Masses 1, 1, 4, 5 and 10 with charges 1, 2, 2, 2 and 2 in a 3D trap, at coupling 0.2

In the 3D continuum (ħ = 1), with no exchange symmetry imposed,
H = p₁²/2 + p₂²/2 + p₃²/8 + p₄²/10 + p₅²/20 + r₁²/2 + r₂² + r₃² + r₄² + r₅² + 0.4/r₁₂ + 0.4/r₁₃ + 0.4/r₁₄ + 0.4/r₁₅ + 0.8/r₂₃ + 0.8/r₂₄ + 0.8/r₂₅ + 0.8/r₃₄ + 0.8/r₃₅ + 0.8/r₄₅.
Bound the lowest energy E.

Final and intermediate bounds are rounded outwards (lower ones down, upper ones up), with their coefficients rounded in the safe direction. Gaps come from the printed bounds.

1. No repulsion. Dropping the positive repulsion leaves independent oscillators, so E ≥ (3/2)(1 + √2 + √2/2 + √10/5 + √5/5) ≥ 6.301.

2. Tangents. By convexity in r², g/r ≥ 3g/(2d) − gr²/(2d³):
d = 2: 0.4/r₁₂ ≥ 0.3 − 0.05r₁₂²/2
d = 1.7: 0.4/r₁₃ ≥ 0.3529 − 0.082r₁₃²/2
d = 1.6: 0.4/r₁₄ ≥ 0.375 − 0.098r₁₄²/2
d = 1.6: 0.4/r₁₅ ≥ 0.375 − 0.098r₁₅²/2
d = 1.5: 0.8/r₂₃ ≥ 0.8 − 0.238r₂₃²/2
d = 1.5: 0.8/r₂₄ ≥ 0.8 − 0.238r₂₄²/2
d = 1.5: 0.8/r₂₅ ≥ 0.8 − 0.238r₂₅²/2
d = 1.3: 0.8/r₃₄ ≥ 0.9230 − 0.365r₃₄²/2
d = 1.3: 0.8/r₃₅ ≥ 0.9230 − 0.365r₃₅²/2
d = 1.3: 0.8/r₄₅ ≥ 0.9230 − 0.365r₄₅²/2
The potential is then at least 6.5719 + Σ Kᵢⱼrᵢ·rⱼ/2, with K = [0.672, 0.05, 0.082, 0.098, 0.098; 0.05, 1.236, 0.238, 0.238, 0.238; 0.082, 0.238, 0.95, 0.365, 0.365; 0.098, 0.238, 0.365, 0.934, 0.365; 0.098, 0.238, 0.365, 0.365, 0.934].

3. A sum of squares. For symmetric B and the mass matrix M, Σ ‖(∇ⱼ + (Br)ⱼ)ψ‖²/(2mⱼ) ≥ 0 says that the kinetic energy plus r·BM⁻¹Br/2 is at least (3/2)Σ Bᵢᵢ/mᵢ. B = [0.8, 0.02, 0.06, 0.07, 0.08; 0.02, 1.09, 0.14, 0.14, 0.15; 0.06, 0.14, 1.85, 0.37, 0.41; 0.07, 0.14, 0.37, 2.04, 0.43; 0.08, 0.15, 0.41, 0.43, 2.83] leaves
K − BM⁻¹B = [0.02908, 0.00694, −0.00501, 0.00165, −0.00381; 0.00694, 0.03643, 0.00294, 0.00748, 0.00406; −0.00501, 0.00294, 0.026985, 0.001485, 0.001725; 0.00165, 0.00748, 0.001485, 0.024465, 0.003345; −0.00381, 0.00406, 0.001725, 0.003345, 0.025205],
which is diagonally dominant, hence nonnegative. Dropping it, E ≥ 6.5719 + (3/2)(0.8 + 1.09 + 1.85/4 + 2.04/5 + 2.83/10) ≥ 11.137.

4. A Gaussian trial state. In exp(−r·Cr/20), ⟨pᵢ²⟩ = 0.15Cᵢᵢ, and each Cartesian component has the covariance 5C⁻¹. A component of rᵢⱼ has the variance σ² = 5(C⁻¹ᵢᵢ + C⁻¹ⱼⱼ − 2C⁻¹ᵢⱼ), and ⟨1/rᵢⱼ⟩ = √(2/π)/σ. Take C = [8, 0, 1, 1, 1; 0, 10, 2, 2, 2; 1, 2, 18, 4, 5; 1, 2, 4, 19, 5; 1, 2, 5, 5, 24], whose leading minors are 8, 80, 1398, 24862, 537176, with C⁻¹ = [68062, 1464, −2850, −2660, −1810; 1464, 56060, −4560, −4256, −2896; −2850, −4560, 33094, −4924, −5370; −2660, −4256, −4924, 31216, −5012; −1810, −2896, −5370, −5012, 24862]/537176.
Kinetic energy: 0.075(8 + 10 + 18/4 + 19/5 + 24/10) = 2.1525
Trap: (15/2)(68062 + 2·56060 + 2·33094 + 2·31216 + 2·24862)/537176 ≤ 5.0058
Repulsion: √(214870.4/π)·(0.4/√121194 + 0.4/√106856 + 0.4/√104598 + 0.4/√96544 + 0.8/√98274 + 0.8/√95788 + 0.8/√86714 + 0.8/√74158 + 0.8/√68696 + 0.8/√66102) ≤ 5.7149
So E ≤ 2.1525 + 5.0058 + 5.7149 ≤ 12.874.

Result: 11.137 ≤ E ≤ 12.874. The gap is 26.4% of the trial energy's rise above step 1, 6.573.

Second case. With no exchange symmetry imposed,
H = p₁²/2 + p₂²/2 + p₃²/8 + p₄²/10 + p₅²/20 + r₁²/2 + r₂² + r₃² + r₄² + r₅² + 1/r₁₂ + 1/r₁₃ + 1/r₁₄ + 1/r₁₅ + 2/r₂₃ + 2/r₂₄ + 2/r₂₅ + 2/r₃₄ + 2/r₃₅ + 2/r₄₅.

1. No repulsion. Dropping the positive repulsion leaves independent oscillators, so E ≥ (3/2)(1 + √2 + √2/2 + √10/5 + √5/5) ≥ 6.30.

2. Tangents. By convexity in r², g/r ≥ 3g/(2d) − gr²/(2d³):
d = 2: 1/r₁₂ ≥ 0.75 − 0.125r₁₂²/2
d = 2: 1/r₁₃ ≥ 0.75 − 0.125r₁₃²/2
d = 2: 1/r₁₄ ≥ 0.75 − 0.125r₁₄²/2
d = 2: 1/r₁₅ ≥ 0.75 − 0.125r₁₅²/2
d = 2: 2/r₂₃ ≥ 1.5 − 0.25r₂₃²/2
d = 1.8: 2/r₂₄ ≥ 1.666 − 0.343r₂₄²/2
d = 1.8: 2/r₂₅ ≥ 1.666 − 0.343r₂₅²/2
d = 1.7: 2/r₃₄ ≥ 1.764 − 0.408r₃₄²/2
d = 1.7: 2/r₃₅ ≥ 1.764 − 0.408r₃₅²/2
d = 1.6: 2/r₄₅ ≥ 1.875 − 0.489r₄₅²/2
The potential is then at least 13.235 + Σ Kᵢⱼrᵢ·rⱼ/2, with K = [0.5, 0.125, 0.125, 0.125, 0.125; 0.125, 0.939, 0.25, 0.343, 0.343; 0.125, 0.25, 0.809, 0.408, 0.408; 0.125, 0.343, 0.408, 0.635, 0.489; 0.125, 0.343, 0.408, 0.489, 0.635].

3. A sum of squares. B = [0.69, 0.07, 0.09, 0.09, 0.09; 0.07, 0.94, 0.15, 0.24, 0.25; 0.09, 0.15, 1.67, 0.46, 0.48; 0.09, 0.24, 0.46, 1.49, 0.74; 0.09, 0.25, 0.48, 0.74, 1.95] leaves
K − BM⁻¹B = [0.014545, 0.000955, 0.002225, 0.00227, 0.00373; 0.000955, 0.027105, 0.005995, 0.00383, −0.00057; 0.002225, 0.005995, 0.015815, −0.00075, 0.00032; 0.00227, 0.00383, −0.00075, 0.01762, 0.00088; 0.00373, −0.00057, 0.00032, 0.00088, 0.01703],
which is diagonally dominant, hence nonnegative. Dropping it, E ≥ 13.235 + (3/2)(0.69 + 0.94 + 1.67/4 + 1.49/5 + 1.95/10) ≥ 17.04.

4. A Gaussian trial state. Take C = [7, 1, 0, 2, 0; 1, 8, 2, 3, 3; 0, 2, 15, 5, 7; 2, 3, 5, 14, 6; 0, 3, 7, 6, 16], whose leading minors are 7, 55, 797, 8934, 101028, with C⁻¹ = [15358, −1490, 582, −2494, 960; −1490, 14314, −438, −1942, −1764; 582, −438, 8850, −1818, −3108; −2494, −1942, −1818, 9700, −2478; 960, −1764, −3108, −2478, 8934]/101028.
Kinetic energy: 0.075(7 + 8 + 15/4 + 14/5 + 16/10) ≤ 1.737
Trap: (15/2)(15358 + 2·14314 + 2·8850 + 2·9700 + 2·8934)/101028 ≤ 7.347
Repulsion: √(40411.2/π)·(1/√32652 + 1/√23044 + 1/√30046 + 1/√22372 + 2/√24040 + 2/√27898 + 2/√26776 + 2/√22186 + 2/√24000 + 2/√23590) ≤ 11.459
So E ≤ 1.737 + 7.347 + 11.459 ≤ 20.55.

Result: 17.04 ≤ E ≤ 20.55. The gap is 24.6% of the trial energy's rise above step 1, 14.25.

Third case. With no exchange symmetry imposed,
H = p₁²/2 + p₂²/2 + p₃²/8 + p₄²/10 + p₅²/20 + r₁²/2 + r₂² + r₃² + r₄² + r₅² + 2/r₁₂ + 2/r₁₃ + 2/r₁₄ + 2/r₁₅ + 4/r₂₃ + 4/r₂₄ + 4/r₂₅ + 4/r₃₄ + 4/r₃₅ + 4/r₄₅.

1. No repulsion. As in the last case.

2. Tangents. By convexity in r², g/r ≥ 3g/(2d) − gr²/(2d³):
d = 2.4: 2/r₁₂ ≥ 1.25 − 0.145r₁₂²/2
d = 2.3: 2/r₁₃ ≥ 1.304 − 0.165r₁₃²/2
d = 2.24: 2/r₁₄ ≥ 1.339 − 0.178r₁₄²/2
d = 2.22: 2/r₁₅ ≥ 1.351 − 0.183r₁₅²/2
d = 2.2: 4/r₂₃ ≥ 2.727 − 0.376r₂₃²/2
d = 2.2: 4/r₂₄ ≥ 2.727 − 0.376r₂₄²/2
d = 2.14: 4/r₂₅ ≥ 2.803 − 0.409r₂₅²/2
d = 2.1: 4/r₃₄ ≥ 2.857 − 0.432r₃₄²/2
d = 2.1: 4/r₃₅ ≥ 2.857 − 0.432r₃₅²/2
d = 2.1: 4/r₄₅ ≥ 2.857 − 0.432r₄₅²/2
The potential is then at least 22.072 + Σ Kᵢⱼrᵢ·rⱼ/2, with K = [0.329, 0.145, 0.165, 0.178, 0.183; 0.145, 0.694, 0.376, 0.376, 0.409; 0.165, 0.376, 0.595, 0.432, 0.432; 0.178, 0.376, 0.432, 0.582, 0.432; 0.183, 0.409, 0.432, 0.432, 0.544].

3. A sum of squares. B = [0.54, 0.09, 0.13, 0.15, 0.17; 0.09, 0.79, 0.29, 0.29, 0.34; 0.13, 0.29, 1.26, 0.51, 0.54; 0.15, 0.29, 0.51, 1.35, 0.56; 0.17, 0.34, 0.54, 0.56, 1.58] leaves
K − BM⁻¹B = [0.017685, 0.001395, 0.00327, 0.004305, −0.00061; 0.001395, 0.012395, −0.00409, −0.000915, −0.00025; 0.00327, −0.00409, 0.01592, −0.00019, −0.00124; 0.004305, −0.000915, −0.00019, 0.014515, −0.00063; −0.00061, −0.00025, −0.00124, −0.00063, 0.01424],
which is diagonally dominant, hence nonnegative. Dropping it, E ≥ 22.072 + (3/2)(0.54 + 0.79 + 1.26/4 + 1.35/5 + 1.58/10) ≥ 25.18.

4. A Gaussian trial state. Take C = [7, 1, 1, 2, 1; 1, 8, 3, 4, 3; 1, 3, 11, 6, 7; 2, 4, 6, 10, 6; 1, 3, 7, 6, 17], whose leading minors are 7, 55, 540, 3096, 36592, with C⁻¹ = [5556, −192, 140, −1152, 56; −192, 5776, −400, −1936, −160; 140, −400, 5628, −2400, −1408; −1152, −1936, −2400, 6680, −960; 56, −160, −1408, −960, 3096]/36592.
Kinetic energy: 0.075(7 + 8 + 11/4 + 10/5 + 17/10) ≤ 1.609
Trap: (15/2)(5556 + 2·5776 + 2·5628 + 2·6680 + 2·3096)/36592 ≤ 9.821
Repulsion: √(14636.8/π)·(2/√11716 + 2/√10904 + 2/√14540 + 2/√8540 + 4/√12204 + 4/√16328 + 4/√9192 + 4/√17108 + 4/√11540 + 4/√11696) ≤ 19.788
So E ≤ 1.609 + 9.821 + 19.788 ≤ 31.22.

Result: 25.18 ≤ E ≤ 31.22. The gap is 24.2% of the trial energy's rise above step 1, 24.92.